Delsarte–Yudin bounds for 86 pure states on ℂP³ with the logarithmic repulsion −ln r

N = 86 pure states of a system with 4 levels act as classical particles. Unit vectors x and y have the distance r = √(1 − |⟨x,y⟩|²). The energy E sums −ln r over all 3655 pairs, and E₀ is its minimum.

Bounds are rounded outwards (lower ones down, upper ones up). Gaps come from the printed bounds, and shares of the gap are rounded so that they add up.

With t = |⟨x,y⟩|², a pair has f(t) = −½ ln(1 − t). The zonal polynomials of ℂP³ are P₁ = (4t − 1)/3, P₂ = (15t² − 10t + 1)/6, P₃ = (56t³ − 63t² + 18t − 1)/10, P₄ = (210t⁴ − 336t³ + 168t² − 28t + 1)/15, … By the addition theorem, each structure factor S_k = 1 + (1/43) Σ_pairs P_k(t) is a sum of squares. For h = Σ c_k P_k,
E = 3698 c₀ − 43 h(1) + Σ_pairs (f − h) + 43 Σ_(k≥1) c_k S_k,
so E₀ ≥ 3698 c₀ − 43 h(1) if h ≤ f and c₁, c₂, … ≥ 0.

Where should h touch f? The uniform moments are ⟨t^j⟩ = 1/4, 1/10, 1/20, 1/35, … If S₁ to S_m vanished, a particle's 85 partners would have Σ t^j = 86⟨t^j⟩ − 1 = 41/2, 38/5, 33/10, 51/35, … up to j = m. Rule m, the Gauss or Radau quadrature for these sums, puts w partners at each root t of a polynomial. As f's derivatives are nonnegative, its Hermite interpolant there is an h ≤ f. Each has c_k ≥ 0, and proves E₀ ≥ 43 Σ w f. The last column is the rule's own 1 + Σ w P_(m+1)(t), which no real configuration can make negative. All entries are calculated from the unrounded t and w.
m | polynomial | t (w) | f(t) | lower bound | S_(m+1)
1 | 170t − 41 | 0.241 (85) | 0.1380 | 504.3 | −6.6
2 | t(205t − 76) | 0 (29.7), 0.371 (55.3) | 0, 0.2316 | 550.67 | −2.7
3 | 525t² − 290t + 23 | 0.096 (50.76), 0.456 (34.24) | 0.05046, 0.3048 | 558.861 | 0.46
At m = 4 the rule needs w = −40 at t = 0. Rule 3 has S₅ = 2.8, S₆ = −0.032, S₇ = 0.79, S₈ = 1.5, S₉ = 0.86.

For an explicit h of degree 3, round the nodes to 0.1, 0.1, 0.45, 0.45 (doubled where h is tangent). Calculated unrounded and shown to 6 decimals, f's divided differences are
order 0: 0.05268, 0.05268, 0.298919, 0.298919
order 1: 0.555556, 0.703538, 0.909091
order 2: 0.422807, 0.587294
order 3: 0.469966
h = 0.05268 + 0.555556(t − 0.1) + 0.422807(t − 0.1)² + 0.469966(t − 0.1)²(t − 0.45)
= −0.000762 + 0.517991t + 0.117329t² + 0.469966t³
= 0.163967 + 0.598218 P₁ + 0.258416 P₂ + 0.083922 P₃.
Here f − h = (t − 0.1)²(t − 0.45)² f⁽⁴⁾(ξ)/24 ≥ 0, h(1) = 1.104523 and E₀ ≥ 558.85.

Rule 3 violates S₆ ≥ 0. Linear programs go further, with h ≤ f proved in interval arithmetic.
degree | k > 3 held at S_k ≈ 0 | nearest shells t (w) with w ≥ 0.01, uncertified | lower bound | next S_k ≤ −0.002 (k ≤ 16) | seconds
6 | 6 | 0 (0.33), 0.097 (50.51), 0.457 (34.16) | 558.871 | – | 0.07

The best of 247 numerical descents has, numerically, 86 inequivalent sites, with t from 3×10⁻⁵ to 0.573. Its verified energy gives 558.871 ≤ E₀ ≤ 559.667. Random positions average 609.17, so the correlation energy (the amount that the upper bound saves) is 49.50. Relative to the correlation energy, the gap is 112% at degree 1, 18% at 2, 1.6% at 3 and 1.6% at 6.

Of the remaining gap of 0.796, Σ (f − h) supplies 67.4% (all shares are uncertified, and from unrounded values). Here the trial's pairs are assigned to the relaxed optimum's nearest shell in t:
r | partners, relaxed | partners, trial | share of gap
0.737 | 34.2 | 33.02 | 49.7%
0.950 | 50.5 | 43.21 | 16.3%
1.000 | 0.33 | 8.77 | 1.4%
The S_k supply 32.6%. Forbidding P_k at degree 6 adds the last column to the relative gap. A 0 means zero within the solvers' tolerance.
k | c_k | relaxed S_k | trial S_k | share of gap | loss
1 | 0.597 | 0 | 2.4×10⁻⁶ | under 0.1% | 887%
2 | 0.257 | 0 | 0.00036 | 0.5% | 99%
3 | 0.0799 | 0 | 0.011 | 4.6% | 15%
4 | 0 | 0.47 | 0.93 | 0% | 0
5 | 0 | 2.8 | 1.9 | 0% | 0
6 | 0.00780 | 0 | 0.65 | 27.5% | 0.021%

No slack term can exceed the gap, so a ground state has every r ≥ 0.15 (by interval bounds on the last f − h; the trial's least is 0.654) and S₁ ≤ 0.796/(43c₁) ≤ 0.032.